A one-dimensional cluster A₄B₂ with contact forces

The real line holds four bosons A of mass 5 and two bosons B of mass 2. H = Σpᵢ²/2mᵢ + Σgᵢⱼδ(xᵢ − xⱼ) over 15 pairs (ħ = 1), where g(AA) = −2, g(AB) = −1 and g(BB) = −2. Is A₄B₂ stable, and where is the bottom E of its spectrum?

Decimal bounds, including those on the margin of stability, are rounded outwards (lower ones down, upper ones up). Percentages come from the printed bounds.

A pair of reduced mass μ has the cusp exp(−κ|x|), with κ = −μg: κ(AA) = 2 × 5/2 = 5, κ(AB) = 1 × 10/7 = 10/7 and κ(BB) = 2 × 1 = 2. So A₂ is bound at −½ × 5 × 2 = −5, AB is bound at −½ × 10/7 × 1 = −5/7 and B₂ is bound at −½ × 2 × 2 = −2.

Hall–Post: the internal kinetic energy is the sum of the pairs' relative ones with weights (mᵢ + mⱼ)/24, and each weight divides that pair's energy. That gives E ≥ −6 × 5/(5/12) − 8 × (5/7)/(7/24) − 2/(1/6) = −5076/49 ≥ −103.5919.

Barta: E is at least the least Hψ/ψ of any positive ψ. The product ψ of the 15 cusps cancels every δ, and decays in each gap at the rate a = Σκ of the pairs spanning it. With vᵢ = −∂ᵢ ln ψ/mᵢ, the nine orderings up to reflection have
ordering | a | v | Hψ/ψ = −Σ½mv² | probability
AAAABB | 125/7, 180/7, 165/7, 80/7, 54/7 | −25/7, −11/7, 3/7, 17/7, 13/7, 27/7 | −3508/49 | 0.2805
AAABAB | 125/7, 180/7, 165/7, 159/7, 54/7 | −25/7, −11/7, 3/7, 3/7, 3, 27/7 | −3728/49 | 0.1411
AAABBA | 125/7, 180/7, 165/7, 159/7, 125/7 | −25/7, −11/7, 3/7, 3/7, 17/7, 25/7 | −3748/49 | 0.0610
AABAAB | 125/7, 180/7, 194/7, 159/7, 54/7 | −25/7, −11/7, −1, 1, 3, 27/7 | −3868/49 | 0.1200
AABABA | 125/7, 180/7, 194/7, 159/7, 125/7 | −25/7, −11/7, −1, 1, 17/7, 25/7 | −3888/49 | 0.0519
AABBAA | 125/7, 180/7, 194/7, 180/7, 125/7 | −25/7, −11/7, −1, 1, 11/7, 25/7 | −3828/49 | 0.0229
ABAAAB | 125/7, 159/7, 194/7, 159/7, 54/7 | −25/7, −17/7, −1, 1, 3, 27/7 | −3928/49 | 0.1359
ABAABA | 125/7, 159/7, 194/7, 159/7, 125/7 | −25/7, −17/7, −1, 1, 17/7, 25/7 | −564/7 | 0.0294
BAAAAB | 54/7, 159/7, 194/7, 159/7, 54/7 | −27/7, −3, −1, 1, 3, 27/7 | −3908/49 | 0.1573
The least value, in ABAABA, proves E ≥ −564/7 ≥ −80.5715. The probabilities go as 1/Πa, halved for AABBAA, ABAABA and BAAAAB with no separate mirror image, and averaging with their unrounded values gives E ≤ −76.6703.

The v need not be a gradient. Squaring ∂ᵢ + mᵢvᵢ proves E ≥ −max Σ½mv² whenever the separation speeds of two neighbours, before and after their exchange, add up to at least −2g: 4 for AA, 2 for AB and 4 for BB. The optimum rounds to this, with v reversed and negated in mirror images.
ordering | v | Σ½mv²
AAAABB | −3.64, −1.64, 0.36, 2.36, 2.22, 4.22 | 76.8328
AAABAB | −3.6, −1.6, 0.4, 0.78, 2.92, 3.96 | 76.806
AAABBA | −3.59, −1.59, 0.41, 0.56, 2.56, 3.52 | 76.80395
AABAAB | −3.56, −1.56, −0.69, 0.93, 2.93, 3.87 | 76.8455
AABABA | −3.54, −1.54, −0.87, 0.98, 2.43, 3.49 | 76.77105
AABBAA | −3.55, −1.55, −1, 1, 1.55, 3.55 | 77.025
ABAAAB | −3.51, −2.17, −1.04, 0.96, 2.96, 3.8 | 76.86115
ABAABA | −3.49, −2.33, −1, 1, 2.33, 3.49 | 76.7583
BAAAAB | −3.66, −3, −1, 1, 3, 3.66 | 76.7912
In AAAABB, for instance, AA has 2 × 2 = 4, AB has −0.14 + 2.14 = 2 with AAABAB and BB has 2 × 2 = 4. Hence E ≥ −77.025.

For an upper bound, let the rate in a gap depend freely on the two groups that it separates: a = 17.9 for A–A₃B₂, 7.8 for B–A₄B, 25.9 for A₂–A₂B₂, 22.6 for AB–A₃B, 12.2 for B₂–A₄, 24 for A₃–AB₂ and 27.5 for A₂B–A₂B.
ordering | probability, rounded to sum to 1 | v | Σ½mv² | contacts Σga
AAAABB | 0.2619 | −3.58, −1.6, 0.38, 2.36, 2.2, 3.9 | 72.78 | −35.8 − 51.8 − 48 − 12.2 − 15.6 = −163.4
AAABAB | 0.1414 | −3.58, −1.6, 0.38, 0.7, 2.96, 3.9 | 76.41 | −35.8 − 51.8 − 24 − 22.6 − 7.8 = −142
AAABBA | 0.0616 | −3.58, −1.6, 0.38, 0.7, 2.35, 3.58 | 76.86 | −35.8 − 51.8 − 24 − 45.2 − 17.9 = −174.7
AABAAB | 0.1234 | −3.58, −1.6, −0.8, 0.98, 2.96, 3.9 | 78.60 | −35.8 − 25.9 − 27.5 − 45.2 − 7.8 = −142.2
AABABA | 0.0538 | −3.58, −1.6, −0.8, 0.98, 2.35, 3.58 | 79.05 | −35.8 − 25.9 − 27.5 − 22.6 − 17.9 = −129.7
AABBAA | 0.0235 | −3.58, −1.6, −0.8, 0.8, 1.6, 3.58 | 78.16 | −35.8 − 25.9 − 55 − 25.9 − 35.8 = −178.4
ABAAAB | 0.1414 | −3.58, −2.35, −0.98, 0.98, 2.96, 3.9 | 79.48 | −17.9 − 22.6 − 55 − 45.2 − 7.8 = −148.5
ABAABA | 0.0308 | −3.58, −2.35, −0.98, 0.98, 2.35, 3.58 | 79.93 | −17.9 − 22.6 − 55 − 22.6 − 17.9 = −136
BAAAAB | 0.1622 | −3.9, −2.96, −0.98, 0.98, 2.96, 3.9 | 79.03 | −7.8 − 45.2 − 55 − 45.2 − 7.8 = −161
The unrounded entries give E ≤ −76.7487, and sums of 3, 8 and 24 such functions, which lack in–out correlation between identical particles, give −76.7632, −76.7736 and −76.7776 (1.1 s).

Against E ≤ −76.7776, relative gaps are 35% for Hall–Post, 4.9% for Barta and 0.061% for the unrounded v, whose bound is −76.8245 (40 ms). Uncertified, the optimum's multipliers (and the trial state) give probability 0.244 (0.254) to AAAABB, 0.174 (0.168) to BAAAAB and 0.145 (0.142) to ABAAAB, the trial state's three likeliest orderings, while ⟨δ⟩ is 8.86 (8.86) for AA, 4.88 (4.89) for AB and 4.14 (4.10) for BB.

The same bound on the fragments gives thresholds of at least −59.8937 for B + A₄B, −52 for B₂ + A₄, at least −37.0027 for A + A₃B₂, at least −26.3760 for AB + A₃B, at least −24.5001 for A₃ + AB₂, at least −19.5490 for A₂ + A₂B₂ and at least −15.2038 for A₂B + A₂B. So A₄B₂ is stable, by at least 16.8839, or about 22% of |E|.